Three lower bounds compared for a sum of exponentials

(a) A particle in three dimensions has H = −∇² + V with V = −8e^(−r) − 2e^(−3r) (ħ²/2m = 1). E₀ is its lowest energy. Bound E₀ by a solvable potential, by a factorization and by Temple's inequality.
(b) As in (a), with V = −36e^(−r) − 2e^(−3r).

Bounds are rounded outwards (lower ones down, upper ones up), and energy variances are rounded up. Gaps, percentages and ratios of misses come from the rounded numbers as printed.

(a) The ground state has no node, so work among s states. On u = rψ, with u(0) = 0, H acts as −u″ + Vu. Put z = 1 − e^(−r) ∈ (0, 1), so that z′ = 1 − z and V = −10 + 14z − 6z² + 2z³.

The Hulthén potential V₀ = −3/z has levels eₙ = −(3 + (n + 1)²)²/(2n + 2)² while (n + 1)² < 3, and a continuum from −3. Since
  z(V − V₀ − 13/8) = 3 − 93z/8 + 14z² − 6z³ + 2z⁴ = (z − 1/2)²[2(z − 1)² + 39/16] + (81/16)(z − 11/18)² ≥ 0
min–max gives E₀ ≥ −4 + 13/8 = −19/8.

For real W(r), integrating ‖u′ + Wu‖² by parts gives H = A†A + U, with A = d/dr + W and U = V + W′ − W² (it is enough to treat u that vanish near r = 0). As A†A ≥ 0, E₀ ≥ inf U, and a number lies under U if the difference can be written with no negative term. With W = a/z + bz, U = −(a² + a)/z² + a/z − 2ab + b − 10 + (14 − b)z − (b² + 6)z² + 2z³, and inf U is largest near a = −0.668 and b = 2.14. For W = 13z/6 − 2/(3z),
  W′ = 2/(3z²) − 2/(3z) + 13/6 − 13z/6 and W² = 4/(9z²) − 26/9 + 169z²/36
  U = 2/(9z²) − 2/(3z) − 89/18 + 71z/6 − 385z²/36 + 2z³
  z²(U + 9/4) = 2/9 − 2z/3 − 97z²/36 + 71z³/6 − 385z⁴/36 + 2z⁵ = (1 − z)[(z − 1/3)²[z(265/36 − 2z) + 215/108] + 1/972 + 7z/108] ≥ 0
so E₀ ≥ −9/4 = −2.25.

Let E₁ be the bottom of the rest of the spectrum in this sector. The Hulthén potential V₀ = −5/z has levels eₙ = −(5 + (n + 1)²)²/(2n + 2)² while (n + 1)² < 5, and a continuum from −5. Since
  z(V − V₀ − 37/8) = 5 − 117z/8 + 14z² − 6z³ + 2z⁴ = (z − 3/4)²[2(z − 3/4)² + 11/4] + (9/2)(z − 19/24)² ≥ 0
min–max gives E₁ ≥ −81/16 + 37/8 = −7/16 > −1/2. If E₁ ≥ ρ, then (H − E₀)(H − ρ) ≥ 0, so a state of mean energy η < ρ and variance σ² gives Temple's bounds η − σ²/(ρ − η) ≤ E₀ ≤ η.

For u = (1 + 3z/2)φ with φ = z e^(−r), (H + 2)u = (3 − 23z/2 + 15z² − 7z³ + 3z⁴)φ. Averaging over the normalized φ², ⟨zⁿ⁺¹⟩/⟨zⁿ⟩ = (n + 3)/(n + 5), so ⟨z⟩ = 3/5, ⟨z²⟩ = 2/5, ⟨z³⟩ = 2/7, ⟨z⁴⟩ = 3/14, ⟨z⁵⟩ = 1/6, ⟨z⁶⟩ = 2/15, ⟨z⁷⟩ = 6/55 and ⟨z⁸⟩ = 1/11. Then
  ‖u‖² = ⟨1 + 3z + 9z²/4⟩ = 1 + 9/5 + 9/10 = 37/10
  (u, (H + 2)u) = ⟨3 − 7z − 9z²/4 + 31z³/2 − 15z⁴/2 + 9z⁵/2⟩ = 3 − 21/5 − 9/10 + 31/7 − 45/28 + 3/4 = 103/70
  ‖(H + 2)u‖² = ⟨9 − 69z + 889z²/4 − 387z³ + 404z⁴ − 279z⁵ + 139z⁶ − 42z⁷ + 9z⁸⟩ = 9 − 207/5 + 889/10 − 774/7 + 606/7 − 93/2 + 278/15 − 252/55 + 9/11 = 127/165
so η = −2 + (103/70)/(37/10) = −415/259 and σ² = (127/165)/(37/10) − (103/259)² < 0.0499. Thus E₀ ≥ −415/259 − 0.0499/(−1/2 + 415/259) > −1.648.

So −1.648 ≤ E₀ ≤ −1.602, a gap of 2.8% of the binding energy. Numerically (uncertified) E₀ ≈ −1.6168. On the same scale the lower bounds −2.375, −2.250 and −1.648 miss it by 47%, 39% and 1.9%, and the upper by 0.92%. Here Temple's inequality comes 0.6332/0.0312 ≈ 20 times closer than the factorization.

(b) Put z = 1 − e^(−r) ∈ (0, 1), so that z′ = 1 − z and V = −38 + 42z − 6z² + 2z³.

The Hulthén potential V₀ = −5/z has levels eₙ = −(5 + (n + 1)²)²/(2n + 2)² while (n + 1)² < 5, and a continuum from −5. Since
  z(V − V₀ + 39/4) = 5 − 113z/4 + 42z² − 6z³ + 2z⁴ = (z − 3/8)²[2(z − 9/8)² + 427/16] + (73/8)(z − 5/16)² ≥ 0
min–max gives E₀ ≥ −9 − 39/4 = −75/4.

With W = a/z + bz + kz², U = −(a² + a)/z² + a/z − 2ab + b − 38 + (−2ak − b + 2k + 42)z − (b² + 2k + 6)z² + (2 − 2bk)z³ − k²z⁴, and inf U is largest near a = −0.906, b = 8.14 and k = −4.10. For W = −9/(10z) + 81z/10 − 41z²/10,
  W′ = 9/(10z²) − 9/(10z) + 81/10 − 163z/10 + 41z²/5 and W² = 81/(100z²) − 729/50 + 369z/50 + 6561z²/100 − 3321z³/50 + 1681z⁴/100
  U = 9/(100z²) − 9/(10z) − 383/25 + 458z/25 − 6341z²/100 + 3421z³/50 − 1681z⁴/100
  z²(U + 25537/1600) = 9/100 − 9z/10 + 41z²/64 + 458z³/25 − 6341z⁴/100 + 3421z⁵/50 − 1681z⁶/100 = (z − 1/2)²[(z − 1/5)²[z(22443/500 − 1681z/100) + 72179/22500] + (703921/90000)(z − 722/4195)²] + z/200 ≥ 0
so E₀ ≥ −25537/1600 > −15.97.

The Hulthén potential V₀ = −11/z has levels eₙ = −(11 + (n + 1)²)²/(2n + 2)² while (n + 1)² < 11, and a continuum from −11. Since
  z(V − V₀ − 7/2) = 11 − 83z/2 + 42z² − 6z³ + 2z⁴ = (z − 1/2)²[2(z − 1)² + 35/2] + 18(z − 7/12)² ≥ 0
min–max gives E₁ ≥ −225/16 + 7/2 = −169/16 > −32/3.

For u = φ = z e^(−3r/2), (H + 177/4)u = (4/z + 42z − 6z² + 2z³)φ. Averaging over the normalized φ², ⟨zⁿ⁺¹⟩/⟨zⁿ⟩ = (n + 3)/(n + 6), so ⟨1/z²⟩ = 10, ⟨1/z⟩ = 5/2, ⟨z⟩ = 1/2, ⟨z²⟩ = 2/7, ⟨z³⟩ = 5/28, ⟨z⁴⟩ = 5/42, ⟨z⁵⟩ = 1/12 and ⟨z⁶⟩ = 2/33. Then
  (u, (H + 177/4)u) = ⟨4/z + 42z − 6z² + 2z³⟩ = 10 + 21 − 12/7 + 5/14 = 415/14
  ‖(H + 177/4)u‖² = ⟨16/z² + 336 − 48z + 1780z² − 504z³ + 204z⁴ − 24z⁵ + 4z⁶⟩ = 160 + 336 − 24 + 3560/7 − 90 + 170/7 − 2 + 8/33 = 210926/231
so η = −177/4 + 415/14 = −409/28 and σ² = 210926/231 − (415/14)² < 34.5. Thus E₀ ≥ −409/28 − 34.5/(−32/3 + 409/28) > −23.37.

So −15.97 ≤ E₀ ≤ −14.60, a gap of 8.7% of the binding energy. Numerically (uncertified) E₀ ≈ −15.673. On the same scale the lower bounds −18.75, −15.97 and −23.37 miss it by 20%, 1.9% and 49%, and the upper by 6.8%. Here the factorization comes 3.077/0.297 ≈ 10 times closer than the solvable potential.